Sturmian bounds for HeH₄⁵⁺ as a piece of the face-centred cubic lattice

Nuclei 1–5, of charges 1, 1, 2, 1, 1, are fixed at (0,0,0), (0,0,2), (1,0,1), (1,2,1) and (2,1,1), in units of 2.5/√2. An electron in ℝ³, at distances r₁, …, r₅ from them, has H = −½Δ − 1/r₁ − 1/r₂ − 2/r₃ − 1/r₄ − 1/r₅ in atomic units. We enclose its ground energy E.

Bounds are rounded outwards (lower ones down, upper ones up), and the ratios Mv/v up for E's lower bound and down for its upper one. Gaps and percentages of −E come from the printed bounds.

The point group Cs makes the sites within {1,2} equivalent. The table gives the distances Rᵢⱼ, the potential of the other charges Zⱼ, and ⟨H⟩ (rounded up) in each nucleus's own 1s orbital. Distances, overlaps and matrices are shown rounded, but used unrounded.
site | to 1 | to 2 | to 3 | to 4 | to 5 | Σ Zⱼ/Rᵢⱼ | 1s energy
1 | 0 | 3.54 | 2.5 | 4.33 | 4.33 | 1.54 | −2.02
3 | 2.5 | 2.5 | 0 | 3.54 | 2.5 | 1.48 | −3.48
4 | 4.33 | 4.33 | 3.54 | 0 | 2.5 | 1.43 | −1.91
5 | 4.33 | 4.33 | 2.5 | 2.5 | 0 | 1.66 | −2.13
Site 3 gives E ≤ −3.48, and merging all 6 units of charge gives E ≥ −18.

In the inner product of −½Δ + k²/2, k/rᵢ = Σₙ Pᵢₙ/n, where Pᵢₙ projects on the n² Sturmians of shell n about site i (hydrogen orbitals, all with exponent k). So H ≥ −k²/2 exactly when K = Σ ZᵢPᵢₙ/n is at most k (Birman–Schwinger). Past shell N, replacing 1/n by 1/(N+1) raises K and gives a lower bound on E, while replacing it by 0 gives an upper bound. As Σₙ Pᵢₙ = 1, either leaves a finite matrix.

For N = 1, K ≤ 3 + ½Σ ZᵢPᵢ₁, and that sum's nonzero eigenvalues are those of Mᵢⱼ = S(Rᵢⱼ)Zⱼ, with the overlap S(R) = (1+kR)e^(−kR). For a positive v, the top one lies between the least and greatest (Mv)ᵢ/vᵢ (Collatz–Wielandt). At k = 4.1, S(2.5) = 0.00040 and the rest are under 0.0005. With v = 1 the greatest ratio is 2.002. So K ≤ 3 + 2.002/2 ≤ 4.1, and E ≥ −8.405.
For the upper bound, K ≥ Σ ZᵢPᵢ₁. At k = 2, S(2.5) = 0.040, S(3.54) = 0.0069 and S(4.33) = 0.0017. Here are M, with its columns summed over equivalent sites, and a v:
M | 1,2 | 3 | 4 | 5 | v | Mv/v
1 | 1.007 | 0.081 | 0.002 | 0.002 | 1 | 2.059
3 | 0.081 | 2 | 0.007 | 0.040 | 13 | 2.009
4 | 0.003 | 0.014 | 1 | 0.040 | 0 | –
5 | 0.003 | 0.081 | 0.040 | 1 | 1 | 2.054
So K reaches 2.009 ≥ 2, and E ≤ −2.

More shells, with k tuned, give these bounds in interval arithmetic. Only functions invariant under Cs are needed, as the ground state is positive.
N | functions | tail 6/(N+1) | lower | upper | gap/(−E) | time
1 | 4 | 3 | −8.01 | −2.01 | 174% | 50 ms
2 | 17 | 2 | −5.56 | −2.13 | 99% | 40 ms
3 | 44 | 3/2 | −4.52 | −2.46 | 60% | 50 ms
4 | 90 | 6/5 | −4.01 | −2.83 | 34% | 60 ms
6 | 259 | 6/7 | −3.67 | −3.26 | 12% | 0.2 s
8 | 564 | 2/3 | −3.57 | −3.38 | 5.5% | 0.8 s
12 | 1742 | 6/13 | −3.518 | −3.451 | 1.9% | 7.7 s
From N = 8 to 12 the gap falls like N^−2.6. At N = 12 the printed upper bound still doesn't beat site 3's single orbital, −3.48. An uncertified Ritz calculation in 260 Gaussians gives −3.491.

A cut only misprices the weight beyond it. Here, uncertified, are the N = 12 trial state's weights ⟨Pᵢₙ⟩ in percent, the Gaussians' ⟨1/rᵢ⟩ = −∂E/∂Zᵢ, and the same derivative of the N = 2 lower bound.
site | n=1 | 2 | 3 | 4 | 5 | 6 | 7 | 8 | n>8 | ⟨1/rᵢ⟩ | at N=2
1 | 0.2 | 1.6 | 9.2 | 24.5 | 26.6 | 11.9 | 6.8 | 4.2 | 15.0 | 0.404 | 1.11
3 | 90.0 | 9.4 | 0.5 | 0.1 | <0.1 | <0.1 | <0.1 | <0.1 | <0.1 | 1.98 | 3.33
4 | <0.1 | 0.1 | 0.9 | 4.9 | 15.0 | 23.2 | 16.8 | 8.5 | 30.6 | 0.287 | 1.11
5 | 0.2 | 1.7 | 9.2 | 24.1 | 26.5 | 12.3 | 6.8 | 4.2 | 15.0 | 0.404 | 1.11
So ⟨−½Δ⟩ ≈ −3.491 + 2×0.404 + 2×1.98 + 0.287 + 0.404 ≈ 2.0. Cutting only some sites from 8 shells to 2 drops the lower bound from −3.569 to −4.356 for {1,2} (23% of −E), −4.015 for {4} (13%), −3.922 for {5} (10%) and −3.570 for {3} (0.029%).

Changing the charge of {3}, at N = 8:
charge | E
0.5 | [−1.724, −1.704]
1 | [−2.061, −2.041]
1.5 | [−2.661, −2.591]
2 | [−3.57, −3.38]
2.5 | [−4.77, −4.39]
3 | [−6.25, −5.63]
E is concave in it, with slope −⟨1/r₃⟩. So the chords from 2 to 1.5 and 2.5 prove 1.4 ≤ ⟨1/r₃⟩ ≤ 2.78.